Testing twelve moments of four fermion modes

The c are fermion operators, and n = c†c. Does any state have these means?
  (a) ⟨n₁⟩ = 0.15, ⟨n₂⟩ = 0.45, ⟨n₃⟩ = 0.7, ⟨n₄⟩ = 0.7, ⟨n₁n₂⟩ = 0.05, ⟨n₁n₃⟩ = 0.05, ⟨n₂n₄⟩ = 0.2, ⟨c†₁c₄⟩ = 0.25, ⟨c†₂c₃⟩ = −0.35, ⟨n₁c†₂c₃⟩ = −0.05, ⟨n₂c†₁c₄⟩ = 0.3, ⟨c†₁c†₃c₄c₂⟩ = 0.1
  (b) ⟨n₁⟩ = 0.4, ⟨n₂⟩ = 0.1, ⟨n₃⟩ = 0.2, ⟨n₄⟩ = 0.7, ⟨n₁n₂⟩ = 0.1, ⟨n₁n₃⟩ = 0.2, ⟨n₂n₄⟩ = 0.1, ⟨c†₁c₄⟩ = 0.2, ⟨c†₂c₃⟩ = 0.3, ⟨n₁c†₂c₃⟩ = −0.2, ⟨n₂c†₁c₄⟩ = 0.1, ⟨c†₁c†₃c₄c₂⟩ = −0.4
  (c) ⟨n₁⟩ = 0.48, ⟨n₂⟩ = 0.22, ⟨n₃⟩ = 0.1, ⟨n₄⟩ = 0.7, ⟨n₁n₂⟩ = 0.2, ⟨n₁n₃⟩ = 0.04, ⟨n₂n₄⟩ = 0.16, ⟨c†₁c₄⟩ = 0, ⟨c†₂c₃⟩ = −0.1, ⟨n₁c†₂c₃⟩ = 0, ⟨n₂c†₁c₄⟩ = −0.3, ⟨c†₁c†₃c₄c₂⟩ = −0.28
  (d) ⟨n₁⟩ = 0.1, ⟨n₂⟩ = 0.25, ⟨n₃⟩ = 0.85, ⟨n₄⟩ = 0.4, ⟨n₁n₂⟩ = 0, ⟨n₁n₃⟩ = 0.05, ⟨n₂n₄⟩ = 0.1, ⟨c†₁c₄⟩ = −0.25, ⟨c†₂c₃⟩ = 0.2, ⟨n₁c†₂c₃⟩ = 0.4, ⟨n₂c†₁c₄⟩ = −0.1, ⟨c†₁c†₃c₄c₂⟩ = 0.2

(a) For A = x₁·c†₁c†₂ + x₂·c†₁c†₃ + x₃·c†₂c†₄ with real x, every state has ⟨A†A⟩ = xᵀMx ≥ 0 (the Q condition). Here Mᵢⱼ is the real part of ⟨Oᵢ†Oⱼ⟩, for the operators O in A. The given means are real, so the adjoint of each operator has the same mean:
  M₁₁ = 1 − ⟨n₁⟩ − ⟨n₂⟩ + ⟨n₁n₂⟩; M₁₂ = −⟨c†₂c₃⟩ + ⟨n₁c†₂c₃⟩; M₁₃ = ⟨c†₁c₄⟩ − ⟨n₂c†₁c₄⟩
  M₂₂ = 1 − ⟨n₁⟩ − ⟨n₃⟩ + ⟨n₁n₃⟩; M₂₃ = ⟨c†₁c†₃c₄c₂⟩
  M₃₃ = 1 − ⟨n₂⟩ − ⟨n₄⟩ + ⟨n₂n₄⟩
With the given numbers, M = [[0.45, 0.3, −0.05], [0.3, 0.2, 0.1], [−0.05, 0.1, 0.05]]. No principal 2 × 2 minor is negative. Completing squares,
  20xᵀMx = (−x₁ + 2x₂ + x₃)² + 8(x₁ + x₂)² − 8x₂².

The squared forms are independent, so a negative coefficient makes xᵀMx negative for some x, and no state has these means. For example, A = c†₁c†₂ − c†₁c†₃ + c†₂c†₄ demands 3 − 2⟨n₁⟩ − 2⟨n₂⟩ − ⟨n₃⟩ − ⟨n₄⟩ + 2⟨c†₁c₄⟩ + 2⟨c†₂c₃⟩ + ⟨n₁n₂⟩ + ⟨n₁n₃⟩ + ⟨n₂n₄⟩ − 2⟨n₁c†₂c₃⟩ − 2⟨n₂c†₁c₄⟩ − 2⟨c†₁c†₃c₄c₂⟩ ≥ 0, but 3 − 2·0.15 − 2·0.45 − 0.7 − 0.7 + 2·0.25 + 2·(−0.35) + 0.05 + 0.05 + 0.2 − 2·(−0.05) − 2·0.3 − 2·0.1 = −0.2.

(b) With the given numbers, M = [[0.6, −0.5, 0.1], [−0.5, 0.6, −0.4], [0.1, −0.4, 0.3]]. Completing squares,
  10xᵀMx = (1/3)(x₁ − 4x₂ + 3x₃)² + (1/6)(−11x₁ + 2x₂)² − (29/2)x₁².

No state has these means: A = c†₁c†₂ + c†₁c†₃ + c†₂c†₄ demands 3 − 2⟨n₁⟩ − 2⟨n₂⟩ − ⟨n₃⟩ − ⟨n₄⟩ + 2⟨c†₁c₄⟩ − 2⟨c†₂c₃⟩ + ⟨n₁n₂⟩ + ⟨n₁n₃⟩ + ⟨n₂n₄⟩ + 2⟨n₁c†₂c₃⟩ − 2⟨n₂c†₁c₄⟩ + 2⟨c†₁c†₃c₄c₂⟩ ≥ 0, but 3 − 2·0.4 − 2·0.1 − 0.2 − 0.7 + 2·0.2 − 2·0.3 + 0.1 + 0.2 + 0.1 + 2·(−0.2) − 2·0.1 + 2·(−0.4) = −0.1.

(c) With the given numbers, M = [[0.5, 0.1, 0.3], [0.1, 0.46, −0.28], [0.3, −0.28, 0.24]]. Completing squares,
  50xᵀMx = (5x₁ + x₂ + 3x₃)² + (1/3)(−17x₂ + 3x₃)² − (223/3)x₂².

No state has these means: A = c†₁c†₂ − c†₁c†₃ − c†₂c†₄ demands 3 − 2⟨n₁⟩ − 2⟨n₂⟩ − ⟨n₃⟩ − ⟨n₄⟩ − 2⟨c†₁c₄⟩ + 2⟨c†₂c₃⟩ + ⟨n₁n₂⟩ + ⟨n₁n₃⟩ + ⟨n₂n₄⟩ − 2⟨n₁c†₂c₃⟩ + 2⟨n₂c†₁c₄⟩ + 2⟨c†₁c†₃c₄c₂⟩ ≥ 0, but 3 − 2·0.48 − 2·0.22 − 0.1 − 0.7 + 2·(−0.1) + 0.2 + 0.04 + 0.16 + 2·(−0.3) + 2·(−0.28) = −0.16.

(d) With the given numbers, M = [[0.65, 0.2, −0.15], [0.2, 0.1, 0.2], [−0.15, 0.2, 0.45]]. Completing squares,
  20xᵀMx = 2(2x₁ + x₂ + 2x₃)² + (−11x₁ + x₃)² − 116x₁².

No state has these means: A = c†₁c†₂ − 2c†₁c†₃ + c†₂c†₄ demands 6 − 5⟨n₁⟩ − 2⟨n₂⟩ − 4⟨n₃⟩ − ⟨n₄⟩ + 2⟨c†₁c₄⟩ + 4⟨c†₂c₃⟩ + ⟨n₁n₂⟩ + 4⟨n₁n₃⟩ + ⟨n₂n₄⟩ − 4⟨n₁c†₂c₃⟩ − 2⟨n₂c†₁c₄⟩ − 4⟨c†₁c†₃c₄c₂⟩ ≥ 0, but 6 − 5·0.1 − 2·0.25 − 4·0.85 − 0.4 + 2·(−0.25) + 4·0.2 + 4·0.05 + 0.1 − 4·0.4 − 2·(−0.1) − 4·0.2 = −0.4.